A moment hierarchy for spins 5/2 on a closed ladder of 7 rungs with crossed diagonals

All 14 sites have spin s = 5/2. H = Σ J Sᵢ·Sⱼ over 35 bonds:
J = 1 on the path 1–2–…–14, 1–7, 1–8, 1–9, 1–14, 2–8, 2–9, 2–10, 3–9, 3–10, 3–11, 4–10, 4–11, 4–12, 5–11, 5–12, 5–13, 6–12, 6–13, 6–14, 7–13, 7–14, 8–14
It has 7.8×10¹⁰ states and 1792 site symmetries. Enclose its ground-state energy E₀.

Bounds, including those in the coupled state's steps, are rounded outwards (lower ones down, upper ones up), and μ is rounded up. Gaps and percentages come from the printed bounds.

Luttinger–Tisza. The matrix J has det(x − J) = (x + 1)⁷(x − 5)(x³ − x² − 9x + 1)². Its lowest eigenvalue is about −2.6039 (2-fold), so J + μ ⪰ 0 for μ = 2.604. Then H + ½Σ μSᵢ² is a sum of squares, and E₀ ≥ −½Σ μ s(s+1) = −½(14×2.604×8.75) ≥ −159.50. With s² instead, unentangled states have ⟨H⟩ ≥ −113.93.

Or split H into solvable pieces and their symmetry images, and add up the minima. S(A) sums the spins on the sites A:
  0.25 S(1,8)·S(2,7,9,14) ≥ −0.25×5×(10 + 1) = −13.75 [7 images]
  0.25 S(1,2,8,9)² ≥ 0 [7 images]
Pairs in several pieces get their full J: 0.5 + 2×0.25 = 1 on 1–2; 2×0.5 = 1 on 1–8 (and pairs equivalent by symmetry). Subtract the squares' s(s+1) terms, 7×8.75 = 61.25. So E₀ ≥ −7×13.75 − 61.25 = −157.5. Luttinger–Tisza's optimum would make 0.25 S(1,8)·S(2,7,9,14) ≈ −15.8, below its minimum.

From above, couple spins of sizes a and b to c (a ⊗ b → c), step by step. In a coupled state Sᵢ acts as gᵢS(A) (projection theorem), with g = 1 at first. Joining A to B adds the energy K times the product S(A)·S(B), where K = Σ J gᵢgⱼ over the bonds between them:
  Align S(1,8) to 5: g = 1/2, inner bonds 1×6.25 = 6.25.
  Align S(2,9) to 5: g = 1/2, inner bonds 1×6.25 = 6.25.
  Align S(4,11) to 5: g = 1/2, inner bonds 1×6.25 = 6.25.
  Align S(5,12) to 5: g = 1/2, inner bonds 1×6.25 = 6.25.
  Align S(6,13) to 5: g = 1/2, inner bonds 1×6.25 = 6.25.
  Align S(7,14) to 5: g = 1/2, inner bonds 1×6.25 = 6.25.
  S(2,9) with S₃, 5 ⊗ 5/2 → 5/2: product (8.75 − 30 − 8.75)/2 = −15, K = 2×1×(1/2) = 1, energy −15; g scales by (30 − 15)/8.75 = 12/7 and −5/7.
  S(4,11) with S₁₀, 5 ⊗ 5/2 → 5/2: product (8.75 − 30 − 8.75)/2 = −15, K = 2×1×(1/2) = 1, energy −15; g scales by (30 − 15)/8.75 = 12/7 and −5/7.
  S(1,8) with S(2,3,9), 5 ⊗ 5/2 → 5/2: product (8.75 − 30 − 8.75)/2 = −15, K = 4×1×(1/2)×(6/7) = 12/7, energy −180/7; g scales by (30 − 15)/8.75 = 12/7 and −5/7.
  S(4,10,11) with S(5,12), 5/2 ⊗ 5 → 5/2: product (8.75 − 8.75 − 30)/2 = −15, K = 4×1×(1/2)×(6/7) = 12/7, energy −180/7; g scales by (8.75 − 15)/8.75 = −5/7 and 12/7.
  S(4,5,10,11,12) with S(6,13), 5/2 ⊗ 5 → 5/2: product (8.75 − 8.75 − 30)/2 = −15, K = 4×1×(1/2)×(6/7) = 12/7, energy −180/7; g scales by (8.75 − 15)/8.75 = −5/7 and 12/7.
  S(1,2,3,8,9) with S(7,14), 5/2 ⊗ 5 → 5/2: product (8.75 − 8.75 − 30)/2 = −15, K = 4×1×(1/2)×(6/7) = 12/7, energy −180/7; g scales by (8.75 − 15)/8.75 = −5/7 and 12/7.
  S(1,2,3,7,8,9,14) with S(4,5,6,10,11,12,13), 5/2 ⊗ 5/2 → 0: product (0 − 8.75 − 8.75)/2 = −8.75, K = 4×1×(−125/343)×(150/343) + 1×(−125/343)×(−125/343) + 4×1×(6/7)×(6/7) > 2.4340, energy < −21.297.
So E₀ ≤ 6×6.25 − 2×15 − 4×180/7 − 21.297 < −116.65, with S = 0.

Matrix-product states of spin 0 keeping 10, 30, 100 and 238 multiplets (6 s) certify E₀ ≤ −128.13, −129.76, −129.787 and −129.787. From below, minimize ⟨H⟩ over moments that obey ⟨O†O⟩ ≥ 0 for O in a growing span of operators, and two commutator conditions that any ground state meets. Quadratics are Sᵢ·Sⱼ, Sᵢ×Sⱼ and the symmetric traceless tensors SᵢᵃSⱼᵇ (also with i = j). Gaps are relative to the best trial energy, −129.787:
  the identity and the 14 spins, which is Luttinger–Tisza with the best μ (4 moments, <0.1 s): E₀ ≥ −159.49, gap 23%
  + quadratics on the 35 bonds (36 moments, 0.1 s): E₀ ≥ −132.22, gap 1.9%
  + quadratics on 63 pairs within distance 2 (55 moments, 0.1 s): E₀ ≥ −131.53, gap 1.3%
  + quadratics on all 91 pairs (59 moments, 0.1 s): E₀ ≥ −130.25, gap 0.36%
  + ⟨[H, Sᵢ·Sⱼ×Sₖ]⟩ = 0 (59 moments, <0.1 s): E₀ ≥ −130.24, gap 0.35%
  + ⟨[O†, [H, O]]⟩ ≥ 0 (59 moments, 0.3 s): E₀ ≥ −130.19, gap 0.31%
  + Sᵢ(Sⱼ·Sₖ) and Sᵢ·Sⱼ×Sₖ on connected sites (248 moments, 0.9 s): E₀ ≥ −129.848, gap 0.047%
So −9.2749 ≤ E₀/14 ≤ −9.2705. Entanglement gains at least −113.93 + 129.787 = 15.857, and the enclosure's width, 0.061, is 0.38% of that.

The quadratics gain 29.24 in reaching −130.25. That bound falls to −133.60 (11% of the gain lost) without Sᵢ·Sⱼ, falls to −152.62 (77% of the gain lost) without Sᵢ×Sⱼ and barely changes without the tensors.

Uncertified mean ⟨Sᵢ·Sⱼ⟩ in the last relaxation (trial state in brackets):
  distance 1: −6.20 (−6.20) on 28 pairs like 1–2, 6.25 (6.25) on 7 pairs like 1–8
  distance 2: 3.81 (3.81) on 28 pairs like 1–3
  distance 3: −1.36 (−1.36) on 28 pairs like 1–4
The pieces' gap of 21% arises as the trial state's unrounded correlations give 0.25 S(1,8)·S(2,7,9,14) ≈ −12.4 against −13.75 and 0.25 S(1,2,8,9)² ≈ 2.6 against 0.

With ⟨H⟩ at most the trial energy, quadratics and commutators certify that in any ground state ⟨Sᵢ·Sⱼ⟩, averaged over the 7 pairs like 1–8, is in [6.11, 6.25], out of [−8.75, 6.25]. Likewise S(S+1) ≤ 1.8, so the total spin is 0.